An electron and a repulsive charge in a disc with a harmonic potential and a Neumann wall: Temple and Lehmann bounds

In effective atomic units, H = −½∇² + 1/r + 0.03125r² acts in the 2D continuum region r < 2, with ∂ψ/∂r = 0 at r = 2. States go as e^(imφ). Enclose E, the second level with m = 1. Levels are counted within that sector.

Bounds, including intermediate ones, are rounded outwards (lower ones down, upper ones up). Gaps and percentages come from the printed numbers.

If E < ρ ≤ E₃, the third level, then (H − E)(H − ρ) ≥ 0. That gives Temple's E ≥ ⟨H⟩ − variance/(ρ − ⟨H⟩) whenever ⟨H⟩ < ρ. Since 1/r + 0.03125r² ≥ 0.625, and the third level without it is at least 9.108, E₃ ≥ 9.733. Rounding down, take ρ = 9.7.

Put r = 2x and write the radial function as r f(x). On 0 < x < 1,
  Hf = [−x f″ − 3f′ + (4 + x³)f]/(8x).
The measure is x³ dx, and f needs f′(1) = −f(1). The first three basis functions are
  f₁ = 2 − x,  Hf₁ = (11/8)/x − 1/2 + (1/4)x² − (1/8)x³
  f₂ = 3x − 2x²,  Hf₂ = −(9/8)/x + 7/2 − x + (3/8)x³ − (1/4)x⁴
  f₃ = 4x² − 3x³,  Hf₃ = −4 + (61/8)x − (3/2)x² + ½x⁴ − (3/8)x⁵
i, j | ⟨fᵢ, fⱼ⟩ | ⟨fᵢ, Hfⱼ⟩ | ⟨Hfᵢ, Hfⱼ⟩
1, 1 | 11/30 | 1009/2240 | 24527/40320
1, 2 | 67/210 | 7529/20160 | 7307/18480
2, 2 | 2/7 | 2347/6720 | 101897/221760
1, 3 | 47/168 | 799/2520 | 87287/295680
2, 3 | 43/168 | 991/3080 | 5300021/11531520
3, 3 | 7/30 | 23389/73920 | 11665/20592

The 2×2 secular equation 150912ε² − 937572ε + 906685 = 0 has roots 1.1982 and 5.0146 (rounded up), so E ≤ 5.0146. Lehmann's vector, which maximizes the Temple bound, is near
  f = 15f₁ − 17f₂ = 30 − 66x + 34x²,
  Hf = (159/4)/x − 67 + 17x + (15/4)x² − (33/4)x³ + (17/4)x⁴,
with ⟨H⟩ = 6619/1320 ≈ 5.014 and variance 3.708. Subtracting 3.708/4.686 ≈ 0.791 gives E ≥ 4.223.
The 3×3 secular equation ε³ − 17.5297ε² + 74.8753ε − 66.2609 ≈ 0 has roots 1.1980, 4.7938 and 11.538 (rounded up), so E ≤ 4.7938. Lehmann's vector is near
  f = 2f₁ + 3f₂ − 6f₃ = 4 + 7x − 30x² + 18x³,
  Hf = −(5/8)/x + 67/2 − (195/4)x + (19/2)x² + (7/8)x³ − (15/4)x⁴ + (9/4)x⁵,
with ⟨H⟩ = 120101/24992 ≈ 4.8056 and variance 0.7927. Subtracting 0.7927/4.894 ≈ 0.1620 gives E ≥ 4.643.

More polynomials close the gap, which is given relative to Δ = E₃ − E ≈ 5.79:
functions | Ritz upper | Temple with Ritz's vector | Lehmann lower | gap/Δ | seconds
2 | 5.02 | 4.22 | 4.22 | 0.14 | 0.002
3 | 4.80 | 4.64 | 4.66 | 0.024 | 0.003
4 | 4.756 | 4.725 | 4.742 | 0.0024 | 0.004
5 | 4.7522 | 4.7502 | 4.7509 | 2.2e-4 | 0.005
7 | 4.7519891 | 4.7519834 | 4.7519853 | 6.6e-7 | 0.009
9 | 4.7519888249 | 4.7519888186 | 4.7519888210 | 6.7e-10 | 0.01

The lower bound that each floor gives, with three functions (the last is min Hψ/ψ for a polynomial with two nodes):
floor | ρ | Lehmann
potential's minimum | 9.733 | 4.662
local energy | 10.53 | 4.682
At ρ = 9.7, raising the lower bound from 4.66 to 4.7519888210 closes 66% of the 3-function gap.

Local-energy bounds on the lowest level at four values of m:
m | lower | upper
0 | 0.9040 | 0.9041
1 | 1.1979 | 1.1980
2 | 1.8936 | 1.8937
3 | 2.9104 | 2.9105
So E lies above the lowest levels of m = 0, 1, 2 and 3.